Weighted clusters for the SU(3) Heisenberg model on the bond-decorated hyperhoneycomb lattice, J = (1, 0.3)

SU(3) spins, each with three colours, sit on the infinite hyperhoneycomb lattice with an extra site on every bond. Its 3D cell has ten sites (A1 to A4, B1, B2, C1 to C4), and C1(0,−1,0) is C1 shifted by (0,−1,0) cells. Each cell's twelve bonds form two symmetry classes:
class 1, J₁ = 1: A1–B1, A2–B2, A3–B1, A4–B2 (making three-site paths)
class 2, J₂ = 0.3: A1–C1, A1–C2, A2–C1(0,−1,0), A2–C2, A3–C3(0,0,1), A3–C4(−1,0,1), A4–C3, A4–C4 (making chains)
H = Σ J Pᵢⱼ counts each bond once. Pᵢⱼ swaps two sites' colours. Bound the ground-state energy per site, e.

Bounds are rounded outwards (lower ones down, upper ones up). Gaps and percentages come from the printed numbers.

Let p₁, p₂ be the means of ⟨P⟩ over each class. Then e = 0.4 p₁ + 0.24 p₂. The contents of Young diagrams with at most three rows show p₁ ≥ −1 on a bond and p₁ + 2p₂ ≥ −2 on a three-arm star (A1, B1, C1, C2). Multiplying by 0.28 and 0.12 and summing gives e ≥ −0.5200.

Any state bounds e from above. These repeat a unit along the given cell vectors, perhaps with commuting or disjoint gates on top, so that interval arithmetic can evaluate them on the infinite lattice.
optimized unit | repeated by | e ≤
ten unentangled spins | (1,0,0) (0,1,0) (0,0,1) | 10⁻⁶
one 9-site, one 6-site and one 5-site cluster | (1,1,−2) (1,0,0) (0,1,0) | −0.3765
one 9-site, one 6-site and one 5-site cluster joined by three 3-site and three 2-site gates | (1,1,−2) (1,0,0) (0,1,0) | −0.3916

For Anderson's cluster bound, spread one cell's total couplings, 4 for p₁ and 2.4 for p₂, over the matching terms in a cluster, to make an operator W. Averaged over its symmetry copies, ⟨W⟩ = 10e in the ground state, so e ≥ λ/10 for its lowest eigenvalue λ. The weights can be tuned, and other terms added with weights that cancel over equivalent places, since neither changes that average. These are five of 35 clusters tried with tuned weights, each the best trade-off of bound and simplicity in its size range, except IV, picked as a weaker contrast:
I, A1 with its three neighbours and one further site: A1, B1, A3, C1, C2
II, B1 with its two neighbours and four further sites: B1, A1, A3, C1, C2, C3(0,0,1), C4(−1,0,1)
III, A1 with its three neighbours and five further sites: A1, B1, A3, C1, C2, A2, A2(0,1,0), C3(0,0,1), C4(−1,0,1)
IV, C1 with its two neighbours and six further sites: C1, A1, A2(0,1,0), C2, C2(0,1,0), B1, B2(0,1,0), A3, A4(0,1,0)
V, B1 with its two neighbours and eight further sites: B1, A1, A3, C1, C2, C3(0,0,1), C4(−1,0,1), A2, A2(0,1,0), A4(0,0,1), A4(−1,0,1)

The table has certified lower bounds on e, with the number of free weights in brackets. The gap is from a row's best bound to the best trial state's energy, relative to 0.6049, that state's depth below the infinite-temperature energy 16/75.
cluster | sites | bonds by class | equal weights | tuned weights | added pair terms | added three-site terms | gap | seconds
I | 5 | 2+2 | −0.4464 | −0.4267 (1) | none free | none free | 5.8% | <0.1
II | 7 | 2+4 | −0.4196 | none free | none free | none free | 4.6% | <0.1
III | 9 | 2+6 | −0.4677 | −0.4186 (3) | −0.4185 (6) | −0.4185 (14) | 4.4% | 0.6
IV | 9 | 4+4 | −0.4369 | −0.4225 (2) | −0.4222 (4) | −0.4215 (7) | 4.9% | 0.6
V | 11 | 2+8 | −0.4956 | −0.4171 (1) | none free | not run | 4.2% | 3
On V, tuned weights close 75% of the gap from −0.4956 and added pair terms none. The 7 sites of II beat the 9 of IV by 0.0019.

Number the sites of III from 1 to 9. Each row's terms share its weight evenly.
for | terms | equal weight | mean in a ground state of that W | tuned weight
p₁ | 1–2 | 2 | −0.898 | 1.94
p₁ | 2–3 | 2 | −0.917 | 2.06
p₂ | 1–4, 1–5 | 0.8 | −0.134 | 1.19
p₂ | 3–8, 3–9 | 0.8 | −0.198 | 1.16
p₂ | 4–7, 5–6 | 0.8 | −0.977 | 0.05
Equal weights let p₂ be −0.977 on 4–7 but −0.134 on the equivalent 1–4. Tuning gives these two terms the weights 0.025 and 0.60, and both means become −0.435 in a mixture of the tuned W's lowest states. For the Young diagrams [3,3,3], [4,3,2], [5,2,2], [5,3,1], [4,4,1], W's lowest levels are −4.1861, −4.1791, −4.1765, −4.0742, −4.0674, and no other sector goes below the least of them. With these rounded weights, interval Cholesky factorization proves W ≥ −4.1862, so e ≥ −0.4187. The table's −0.4186 comes from a separate certificate, with the weights tuned to seven decimals.

The best lower bound is the table's entry for V with tuned weights, whose certificate isn't printed. So −0.4171 ≤ e ≤ −0.3916, which is 0.3916 to 0.4171 below the unentangled state's 0. Diagonalizing 10 sites with periods (1,0,0) (0,1,0) (0,0,1) gives an uncertified −0.4067.
uncertified mean | optimum of cluster V | best trial state | difference × coefficient in e
p₁ | −0.7993 | −0.8648 | −0.0262
p₂ | −0.4058 | −0.1904 | 0.0517
The last column adds up to 0.0255, which is cluster V's gap.

Retuning cluster III, without added terms, at other values of J₂ gives these bounds, beside its uncertified means:
J₂ | e ≥ | p₁ | p₂
−0.3 | −0.5412 | −0.91 | 0.74
−0.1 | −0.4358 | −0.98 | 0.54
0.1 | −0.3845 | −0.97 | 0.05
0.5 | −0.5005 | −0.69 | −0.56
0.7 | −0.5937 | −0.65 | −0.60
1.1 | −0.7922 | −0.55 | −0.65
Used as a trial state at another J₂, the original ground state has energy e + (0.8 p₂)(J₂ − 0.3), which can't be below that row's bound. Since e ≤ −0.3916, J₂ = 1.1 gives p₂ ≥ (−0.7922 + 0.3916)/0.64 ≥ −0.626 and J₂ = 0.1 gives p₂ ≤ (−0.3845 + 0.3916)/(−0.16) ≤ −0.044.